Local energies for the quantum Fredrickson–Andersen model on a star with three arms

The bonds ⟨ij⟩ are 1–2, 1–3, 1–4. Each site is 0 or 1 (excited, at energy δ), and at least one is excited. A site flips with amplitude −g times its number of excited neighbours. Enclose the lowest eigenvalue E₀ for
  (a) g = 1 on site 1 and 3 elsewhere; δ = 3 on site 1 and 6 elsewhere
  (b) g = 1; δ = 1
  (c) g = 2 on site 1 and 1 elsewhere; δ = 6 on site 1 and −4 elsewhere

Bounds are rounded outwards (lower ones down, upper ones up). Percentages come from the rounded numbers as printed.

(a) No off-diagonal element is positive, so by Perron–Frobenius some ground state is nonnegative and has every symmetry. Up to the site permutations (2 3 4) and (2 3), the amplitudes (with their weights) are ψ₁ on 1000 (1), ψ₂ on 0100 (3), ψ₃ on 1100 (3), ψ₄ on 0110 (3), ψ₅ on 1110 (3), ψ₆ on 0111 (1), ψ₇ on 1111 (1). The weight w counts the configurations that share an amplitude. H is symmetric for the squared norm Σ wψ², and ⟨H⟩ = Σ wψ(Hψ)/Σ wψ². On the amplitudes, H acts as
  (Hψ)₁ = 3ψ₁ − 9ψ₃
  (Hψ)₂ = 6ψ₂ − ψ₃
  (Hψ)₃ = −3ψ₁ − ψ₂ + 9ψ₃ − 6ψ₅
  (Hψ)₄ = 12ψ₄ − 2ψ₅
  (Hψ)₅ = −6ψ₃ − 2ψ₄ + 15ψ₅ − 3ψ₇
  (Hψ)₆ = 18ψ₆ − 3ψ₇
  (Hψ)₇ = −9ψ₅ − 3ψ₆ + 21ψ₇
The row sums are −6, 5, −1, 10, 4, 15, 9, so E₀ ≥ −6 (Gershgorin).

For any positive ψ, the lowest level is a weighted average of the entry-by-entry ratios Hψ/ψ, as the overlap of ψ with that nonnegative ground state shows. So the least ratio is a lower bound (Barta), while ⟨H⟩ is an upper bound. ψ = (6, 1, 3, 1, 2, 1, 1) gives Hψ = (−9, 3, −4, 8, 7, 15, 0), with ratios of about −1.5, 3, −1.33, 8, 3.5, 15, 0. The least gives E₀ ≥ −3/2 = −1.5, and ⟨H⟩ = (−54 + 9 − 36 + 24 + 42 + 15)/(36 + 3 + 27 + 3 + 12 + 1 + 1) = 0.

ψ = (9, 1, 4, 1, 2, 1, 1) gives Hψ = (−9, 2, −4, 8, 1, 15, 0), with ratios −1, 2, −1, 8, 0.5, 15, 0. The least gives E₀ ≥ −1, and ⟨H⟩ = (−81 + 6 − 48 + 24 + 6 + 15)/(81 + 3 + 48 + 3 + 12 + 1 + 1) = −78/149 ≤ −0.5234.

ψ = (87, 6, 37, 3, 16, 2, 7) gives Hψ = (−72, −1, −30, 4, −9, 15, −3), with ratios of about −0.83, −0.17, −0.81, 1.33, −0.56, 7.5, −0.43. The least gives E₀ ≥ −24/29 ≥ −0.8276, and ⟨H⟩ = (−6264 − 18 − 3330 + 36 − 432 + 30 − 21)/(7569 + 108 + 4107 + 27 + 768 + 4 + 49) ≤ −0.7915.

Hence −0.8276 ≤ E₀ ≤ −0.7915, a gap of 0.95% of the trial energy's depth below the best unsymmetrized configuration (at 3). Numerically (uncertified) E₀ ≈ −0.7947, so the lower bound has 91% of the slack.

(b) Now
  (Hψ)₁ = ψ₁ − 3ψ₃
  (Hψ)₂ = ψ₂ − ψ₃
  (Hψ)₃ = −ψ₁ − ψ₂ + 2ψ₃ − 2ψ₅
  (Hψ)₄ = 2ψ₄ − 2ψ₅
  (Hψ)₅ = −2ψ₃ − 2ψ₄ + 3ψ₅ − ψ₇
  (Hψ)₆ = 3ψ₆ − 3ψ₇
  (Hψ)₇ = −3ψ₅ − 3ψ₆ + 4ψ₇
The row sums are −2, 0, −2, 0, −2, 0, −2, so E₀ ≥ −2.

ψ = (6, 2, 5, 3, 5, 4, 5) gives Hψ = (−9, −3, −8, −4, −6, −3, −7), with ratios of about −1.5, −1.5, −1.6, −1.33, −1.2, −0.75, −1.4. The least gives E₀ ≥ −8/5 = −1.6, and ⟨H⟩ = (−54 − 18 − 120 − 36 − 90 − 12 − 35)/(36 + 12 + 75 + 27 + 75 + 16 + 25) = −365/266 ≤ −1.3721.

ψ = (18, 6, 14, 7, 12, 8, 11) gives Hψ = (−24, −8, −20, −10, −17, −9, −16), with ratios of about −1.33, −1.33, −1.43, −1.43, −1.42, −1.125, −1.45. The least gives E₀ ≥ −16/11 ≥ −1.4546, and ⟨H⟩ = (−432 − 144 − 840 − 210 − 612 − 72 − 176)/(324 + 108 + 588 + 147 + 432 + 64 + 121) = −1243/892 ≤ −1.3934.

ψ = (75, 25, 60, 31, 52, 32, 47) gives Hψ = (−105, −35, −84, −42, −73, −45, −64), with ratios of about −1.4, −1.4, −1.4, −1.35, −1.40, −1.41, −1.36. The least gives E₀ ≥ −45/32 ≥ −1.4063, and ⟨H⟩ = (−7875 − 2625 − 15120 − 3906 − 11388 − 1440 − 3008)/(5625 + 1875 + 10800 + 2883 + 8112 + 1024 + 2209) ≤ −1.3945.

Hence −1.4063 ≤ E₀ ≤ −1.3945, a gap of 0.49% of the trial energy's depth below the best unsymmetrized configuration (at 1). Numerically E₀ ≈ −1.3946, so the lower bound has over 99% of the slack.

(c) Now
  (Hψ)₁ = 6ψ₁ − 3ψ₃
  (Hψ)₂ = −4ψ₂ − 2ψ₃
  (Hψ)₃ = −ψ₁ − 2ψ₂ + 2ψ₃ − 2ψ₅
  (Hψ)₄ = −8ψ₄ − 4ψ₅
  (Hψ)₅ = −2ψ₃ − 4ψ₄ − 2ψ₅ − ψ₇
  (Hψ)₆ = −12ψ₆ − 6ψ₇
  (Hψ)₇ = −3ψ₅ − 6ψ₆ − 6ψ₇
The row sums are 3, −6, −3, −12, −9, −18, −15, so E₀ ≥ −18.

ψ = (1, 1, 1, 1, 1, 6, 4) gives Hψ = (3, −6, −3, −12, −12, −96, −63), with ratios 3, −6, −3, −12, −12, −16, −15.75. The least gives E₀ ≥ −16, and ⟨H⟩ = (3 − 18 − 9 − 36 − 36 − 576 − 252)/(1 + 3 + 3 + 3 + 3 + 36 + 16) = −924/65 ≤ −14.2153.

ψ = (1, 1, 1, 1, 1, 11, 7) gives Hψ = (3, −6, −3, −12, −15, −174, −111), with ratios of about 3, −6, −3, −12, −15, −15.82, −15.86. The least gives E₀ ≥ −111/7 ≥ −15.8572, and ⟨H⟩ = (3 − 18 − 9 − 36 − 45 − 1914 − 777)/(1 + 3 + 3 + 3 + 3 + 121 + 49) = −932/61 ≤ −15.2786.

ψ = (1, 1, 1, 3, 5, 84, 53) gives Hψ = (3, −6, −11, −44, −77, −1326, −837), with ratios of about 3, −6, −11, −14.67, −15.4, −15.79, −15.79. The least gives E₀ ≥ −837/53 ≥ −15.7925, and ⟨H⟩ = (3 − 18 − 33 − 396 − 1155 − 111384 − 44361)/(1 + 3 + 3 + 27 + 75 + 7056 + 2809) ≤ −15.7754.

Hence −15.7925 ≤ E₀ ≤ −15.7754, a gap of 0.45% of the trial energy's depth below the best unsymmetrized configuration (at −12). Numerically E₀ ≈ −15.7814, so the lower bound has 65% of the slack.